Ranking 4 shapes of H₇⁶⁺

Shape I: Sites 1–7 are fixed at (0,0,0), (0,0,1), (0,1,1), (1,1,1), (2,0,0), (2,0,1) and (2,1,1), in units of 2.8.
Shape II: Sites 1–7 are fixed at (0,0,1), (0,1,1), (1,0,1), (1,1,0), (1,1,1), (1,2,1) and (2,1,1), in units of 2.8.
Shape III: Sites 1–7 are fixed at (0,1,0), (0,1,1), (1,0,2), (1,1,1), (1,1,2), (1,2,1) and (2,2,1), in units of 2.8.
Shape IV: Sites 1–7 are fixed at (0,0,0), (0,0,1), (0,1,0), (1,0,0), (1,0,1), (1,1,1) and (2,1,1), in units of 2.8.
Each site holds a proton. An electron in ℝ³ has H = −½Δ − Σ Zᵢ/rᵢ in atomic units, Zᵢ being the 7 charges and rᵢ its distances to them. How do I, II, III and IV rank by the ground energy E, and by E + U with the nuclear repulsion U?

Bounds are rounded outwards (lower ones down, upper ones up). Differences and the percentage come from the printed bounds.

First, each one's point group, its repulsion, and the upper bound from an atomic orbital exp(−Zᵢrᵢ) on the best site:
I (Cs): U = 6/2.8 + 4/√15.68 + 2/√23.52 + 3/5.6 + 4/√39.2 + 2/√47.04 is in [5.031599, 5.031600]. Site 4 feels the potential 2/2.8 + 2/3.96 + 2/4.85 ≈ 1.63, and gives E ≤ −2.12.
II (Cs): U = 7/2.8 + 9/√15.68 + 1/√23.52 + 2/5.6 + 2/√39.2 is in [5.655620, 5.655621]. Site 5 feels the potential 5/2.8 + 1/3.96 ≈ 2.04, and gives E ≤ −2.51.
III (C₃): U = 6/2.8 + 6/√15.68 + 3/√23.52 + 3/√39.2 + 3/√47.04 is in [5.193241, 5.193242]. Site 4 feels the potential 3/2.8 + 3/3.96 ≈ 1.83, and gives E ≤ −2.31.
IV (C₁): U = 7/2.8 + 8/√15.68 + 3/√23.52 + 2/√39.2 + 1/√47.04 is in [5.604135, 5.604136]. Site 5 feels the potential 3/2.8 + 2/3.96 + 1/4.85 ≈ 1.78, and gives E ≤ −2.26.

By Lieb's monotonicity theorem, E can't fall if none of the 21 distances shrinks. No matching of equal nuclei does that for any two of I, II, III and IV.

Write E = −k²/2. Relative to −½Δ + k²/2, each k/rᵢ has the eigenvalue 1/n on the nth shell of Sturmians (hydrogen orbitals with exponent k) about its site. Raising these to 1/(N+1) past shell N can only strengthen the attraction, and dropping them only weaken it, so finite matrices enclose E (Birman–Schwinger). The table has these enclosures, and how many of the 6 pairs they order.
N | I | II | III | IV | by E | by E+U | time
2 | [−4.51, −1.12] | [−4.52, −1.28] | [−4.51, −1.19] | [−4.52, −1.27] | 0 | 0 | 0.1 s
4 | [−2.61, −1.71] | [−2.75, −2.12] | [−2.67, −1.89] | [−2.71, −2.07] | 0 | 0 | 0.2 s
6 | [−2.30, −2.08] | [−2.602, −2.511] | [−2.45, −2.29] | [−2.53, −2.39] | 3 | 4 | 0.5 s
8 | [−2.246, −2.187] | [−2.583, −2.552] | [−2.421, −2.380] | [−2.495, −2.458] | 6 | 5 | 2.0 s

N = 8 leaves open I/III in E + U. The ground state is invariant under its point group, and the same shells give a floor ρ under the second invariant level. So an invariant Gaussian trial function with variance σ² has Temple's E ≥ ⟨H⟩ − σ²/(ρ − ⟨H⟩).
I: 421 functions (27 s) give E ≤ ⟨H⟩ ≤ −2.223682 and σ² ≤ 3.23×10⁻⁵; with ρ = −2.03, E(I) ≥ −2.223682 − 3.23×10⁻⁵/0.193682 ≥ −2.22385.
III: 283 functions (19 s) give E ≤ ⟨H⟩ ≤ −2.4051540 and σ² ≤ 2.70×10⁻⁵; with ρ = −1.99, E(III) ≥ −2.4051540 − 2.70×10⁻⁵/0.415154 ≥ −2.405220.

With the best bounds above, the differences in E are IV − II in [0.057, 0.125], III − IV in [0.052, 0.090] and I − III in [0.18130, 0.18154]. So II < IV < III < I. The widest enclosure is 11% of the least difference between II and I, 0.32815. The single orbitals wrongly put III below IV. The differences in E + U are I − III in [0.01966, 0.01990], II − I in [0.264, 0.296] and IV − II in [0.005, 0.074]. So III < I < II < IV. II beats IV and III beats I in spite of more repulsion.